A wire network of eight cells at flux 1/3 per square

· 1 · ·
2 3 4 ·
5 6 7 8

Equal digits mark the unit squares of one cell, and thin wires follow the cells' outlines. With f = 1/3 flux quanta per square, bound the lowest eigenvalue λ of (−i d/ds − a)², where a is the vector potential along a wire and junctions are Kirchhoff. In a superconductor, λ sets the Little–Parks shift of Tc.

Bounds are rounded outwards (lower ones down, upper ones up). Percentages come from the printed bounds.

From the picture's lower left corner, the junctions are at A(1, 2), B(2, 2), C(0, 1), D(1, 1), E(2, 1), F(3, 1), G(1, 0), H(2, 0), I(3, 0). A ring of length P whose flux is δ from an integer costs at least (2πδ/P)². Share out each wire's kinetic energy among rings:

cells enclosed | wires | P | flux | level | share | share×level ≥
1 | AB AB′ | 4 | 1/3 | π²/36 | 1/2 | 0.137
2 | AC AD CD | 4 | 1/3 | π²/36 | 1/2 | 0.137
4 | BE BF EF | 4 | 1/3 | π²/36 | 1/2 | 0.137
5 | CD CG DG | 4 | 1/3 | π²/36 | 1/2 | 0.137
6 | DE DG EH GH | 4 | 1/3 | π²/36 | 1/2 | 0.137
7 | EF EH FI HI | 4 | 1/3 | π²/36 | 1/2 | 0.137
8 | FI FI′ | 4 | 1/3 | π²/36 | 1/2 | 0.137
1, 3 | AB′ AD BE DE | 6 | 2/3 | π²/81 | 1/2 | 0.060
2, 3, 4, 5, 6, 7, 8 | AB AC BF CG FI′ GH HI | 12 | 7/3 | π²/324 | 1/2 | 0.015

No wire's shares may exceed 1 in all, and each wire collects share×level from every ring through it. The phase θ is for later.

wire | cells beside it | ℓ | θ = 2πf∫x dy | share used | cost per probability
AB | 1, 3 | 1 | 0 | 1 | 0.137 + 0.015 = 0.152
AB′ | 1 | 3 | −2π/3 | 1 | 0.137 + 0.060 = 0.197
AC | 2 | 2 | 0 | 1 | 0.137 + 0.015 = 0.152
AD | 2, 3 | 1 | −2π/3 | 1 | 0.137 + 0.060 = 0.197
BE | 3, 4 | 1 | −4π/3 | 1 | 0.137 + 0.060 = 0.197
BF | 4 | 2 | −2π | 1 | 0.137 + 0.015 = 0.152
CD | 2, 5 | 1 | 0 | 1 | 0.137 + 0.137 = 0.274
CG | 5 | 2 | 0 | 1 | 0.137 + 0.015 = 0.152
DE | 3, 6 | 1 | 0 | 1 | 0.137 + 0.060 = 0.197
DG | 5, 6 | 1 | −2π/3 | 1 | 0.137 + 0.137 = 0.274
EF | 4, 7 | 1 | 0 | 1 | 0.137 + 0.137 = 0.274
EH | 6, 7 | 1 | −4π/3 | 1 | 0.137 + 0.137 = 0.274
FI | 7, 8 | 1 | −2π | 1 | 0.137 + 0.137 = 0.274
FI′ | 8 | 3 | −8π/3 | 1 | 0.137 + 0.015 = 0.152
GH | 6 | 1 | 0 | 1 | 0.137 + 0.015 = 0.152
HI | 7 | 1 | 0 | 1 | 0.137 + 0.015 = 0.152

The cheapest wire bounds the whole, so λ ≥ 0.152, set by AB, AC, BF, CG, FI′, GH and HI. From above, London's trial state has constant modulus. If its phase winds (0, 0, 1, 0, 0, 0, 1, 0) times around the cells, its loop currents 2πj obey Kirchhoff's equations, with lengths as resistances and winding − flux as the source:

4j₁ − j₃ = −1/3
4j₂ − j₃ − j₅ = −1/3
−j₁ − j₂ + 4j₃ − j₄ − j₆ = 1 − 1/3
−j₃ + 4j₄ − j₇ = −1/3
−j₂ + 4j₅ − j₆ = −1/3
−j₃ − j₅ + 4j₆ − j₇ = −1/3
−j₄ − j₆ + 4j₇ − j₈ = 1 − 1/3
−j₇ + 4j₈ = −1/3

Thus j ≈ (−0.05472, −0.08390, 0.11446, −0.02051, −0.11673, −0.04969, 0.13684, −0.04912), and Σj×(right side) ≈ 0.29242. Times 4π², over the total length 23, this gives λ ≤ 0.5020. The windings (0, 0, 1, 0, 0, 0, 0, 0) give the next-lowest value, 0.5799.

Solving on each wire gives an exact count. The levels below k² number Σ⌊kℓ/π⌋ plus the negative pivots of the Hermitian matrix with diagonal Σ cot kℓ and off-diagonals −Σexp(iθ)/sin kℓ.

Here every kℓ is below π, so only the pivots count.

k | pivots, A to I | count
0.6304 | 2.73, 1.92, 1.44, 2.48, 3.59, 1.28, 1.81, 1.94, 0.0027 | 0
0.6305 | 2.73, 1.92, 1.44, 2.48, 3.58, 1.28, 1.80, 1.94, −0.00098 | 1

The count gives 0.39740 ≤ λ ≤ 0.39754. The rings reach 38% of that upper bound, and London's exceeds it by 26%.

The three methods at this and other fields:

flux f | rings' bound, best shares | λ | London's bound | windings
1/20 | 0.0139 | 0.0222 to 0.0223 | 0.0224 | (0, 0, 0, 0, 0, 0, 0, 0)
1/10 | 0.0552 | 0.0872 to 0.0873 | 0.0893 | (0, 0, 0, 0, 0, 0, 0, 0)
1/5 | 0.112 | 0.243 to 0.244 | 0.352 | (0, 0, 1, 0, 0, 0, 0, 0)
3/10 | 0.161 | 0.368 to 0.369 | 0.494 | (0, 0, 1, 0, 0, 0, 0, 0)
1/3 | 0.152 | 0.39740 to 0.39754 | 0.502 | (0, 0, 1, 0, 0, 0, 1, 0)
2/5 | 0.213 | 0.448 to 0.449 | 0.538 | (0, 0, 1, 0, 1, 0, 1, 0)
1/2 | 0.336 | 0.474 to 0.475 | 0.581 | (0, 0, 1, 0, 1, 0, 1, 0)